Ising model on the triangles-in-kagome lattice, with J₁, J₁′ and Y

The infinite triangles-in-kagome lattice has sites (2,0), (0,2), (2,2) of type A and (−1,−1), (2,−1), (1,1), (2,1), (−1,2), (1,2) of type B, repeated with periods (4,0) and (0,4), with metric R² = x² + xy + y². Each site has a spin σ = ±1, and H = Σ J σᵢσⱼ + Σ Y σᵢσⱼσₖσₗ, counting each pair once, with couplings labelled by symmetry class. Y acts on every image of the rhombus (2,0), (1,1), (2,1), (1,2) (2/3 per site).

class | R² | example | pairs per site
1 | 1 | (2,0) to (1,1), A–B | 4/3
1′ | 1 | (1,1) to (2,1), B–B | 2/3

Bound the ground-state energy per site, E₀, for (J₁, J₁′, Y) = (3, 1, −1), (−5, 4, 1) and (4, 3, −1).

With spatial averages C = ⟨σᵢσⱼ⟩ and U = ⟨σᵢσⱼσₖσₗ⟩, the energy per site is E = (4/3)J₁C₁ + (2/3)J₁′C₁′ + (2/3)YU. An inequality that holds in every state of a small cluster can be averaged over all the cluster's symmetry images. That makes it a linear constraint on these moments in any configuration, periodic or not. Below, a, b, c, … are the values on a cluster's sites, in order, and brackets give the classes of their pairs. Each step adds a constraint that the last optimum violates, and minimizes E again. The steps were picked from a wider search, with the final certificate known.

For (3, 1, −1), E = 4C₁ + (2/3)C₁′ − (2/3)U. Term by term, E ≥ −16/3 at the moments (C₁, C₁′, U) = (−1, −1, 1).
On the equilateral triangle a (2,0), b (1,1), c (2,1) [ab, ac in class 1; bc in 1′], ⟨(a+b+c)²⟩ = 3 + 4C₁ + 2C₁′ ≥ 1, as the sum is odd, so L₁ = 1 + 2C₁ + C₁′ ≥ 0. It was −2 at the last optimum; now linear programming gives E ≥ −4 at (−1, 1, 1).
On the rhombus a (2,0), b (1,1), c (2,1), d (1,2), add these lines, whose means follow the arrows:
  ab + ac → 2C₁
  −(bd + cd) → −2C₁′
  −2abcd → −2U
Over 2⁴ states the least sum is −2, so L₂ = 1 + C₁ − C₁′ − U ≥ 0. It was −2; now E ≥ −8/3 at (−1, 1, −1).
The certificate is E + 8/3 = (4/3)L₁ + (2/3)L₂ + (2/3)(1 + C₁), in which no term is negative. From above, a search of periodic cells suggests σ = +1 on type A and σ = −1 on type B. Per cell 12 of 12 and 0 of 6 pairs are antiparallel, which matches the optimum, so E₀ = −8/3.
Relative to the ordering energy (a uniformly random configuration’s energy minus this one’s), 8/3, the gap went 100%, 50%, 0, and dropping one constraint reopens it to 100% (L₁) or 50% (L₂). For general couplings the multipliers are (2J₁′ − 2Y)/3 on L₁, −2Y/3 on L₂ and (4J₁ − 4J₁′ + 6Y)/3 on (1 + C₁). Varying Y alone, the proof holds for −4/3 ≤ Y ≤ 0. Below −4/3 the structure is beaten by σ = +1 only at (1,1), (2,1), (3,2), (3,3), with periods (4,0), (0,4) (9-site cell), with moments (−1/3, −1/3, 1).

For (−5, 4, 1), E = −(20/3)C₁ + (8/3)C₁′ + (2/3)U. With L₁ and L₂, E ≥ −10 at (1, −1, −1).
On the sites of L₁, (b+c−a)² ≥ 1 gives L₃ = 1 − 2C₁ + C₁′ ≥ 0. It was −2; now E ≥ −14/3 at (1, 1, −1).
On the sites of L₂, add:
  −(ab + ac) → −2C₁
  −(bd + cd) → −2C₁′
  2abcd → 2U
Over 2⁴ states the least sum is −2, so L₄ = 1 − C₁ − C₁′ + U ≥ 0. It was −2; now E ≥ −34/9 at (1/3, −1/3, −1).
The certificate is E + 34/9 = (28/9)L₃ + (4/9)L₄ + (2/9)(1 + U). Take σ = −1 only where 2x + y ≡ 1 mod 4 (9-site cell). Per cell 4 of 12 and 4 of 6 pairs are antiparallel, which matches the optimum, so E₀ = −34/9.
Relative to the ordering energy, 34/9, the gap went 165%, 24%, 0, and dropping one constraint reopens it to 165% (L₃) or 24% (L₄). As C₁′ = −1/3 + (1/3)L₃ − (2/3)L₄ + (2/3)(1 + U), any configuration within ε of E₀ has −1/3 − (3/2)ε ≤ C₁′ ≤ −1/3 + 3ε.

For (4, 3, −1), E = (16/3)C₁ + 2C₁′ − (2/3)U. With L₁ to L₄, E ≥ −28/9 at (−1/3, −1/3, 1).
The certificate is E + 28/9 = (22/9)L₁ + (4/9)L₂ + (2/9)(1 − U). Take σ = +1 only at (1,1), (2,1), (3,2), (3,3), with periods (4,0), (0,4) (9-site cell). Per cell 8 of 12 and 4 of 6 pairs are antiparallel, which matches the optimum, so E₀ = −28/9.
Relative to the ordering energy, 28/9, dropping one constraint reopens the gap to 157% (L₁) or 29% (L₂). For general couplings the multipliers are (4J₁ + 2J₁′)/9 on L₁, (4J₁ − 4J₁′)/9 on L₂ and (4J₁′ − 4J₁ − 6Y)/9 on (1 − U). Varying Y alone, the proof holds for Y ≤ −2/3. Above −2/3 the structure is beaten by σ = +1 on type A and σ = −1 on type B, with moments (−1, 1, −1).

The searches whose results were kept took 0.3 s.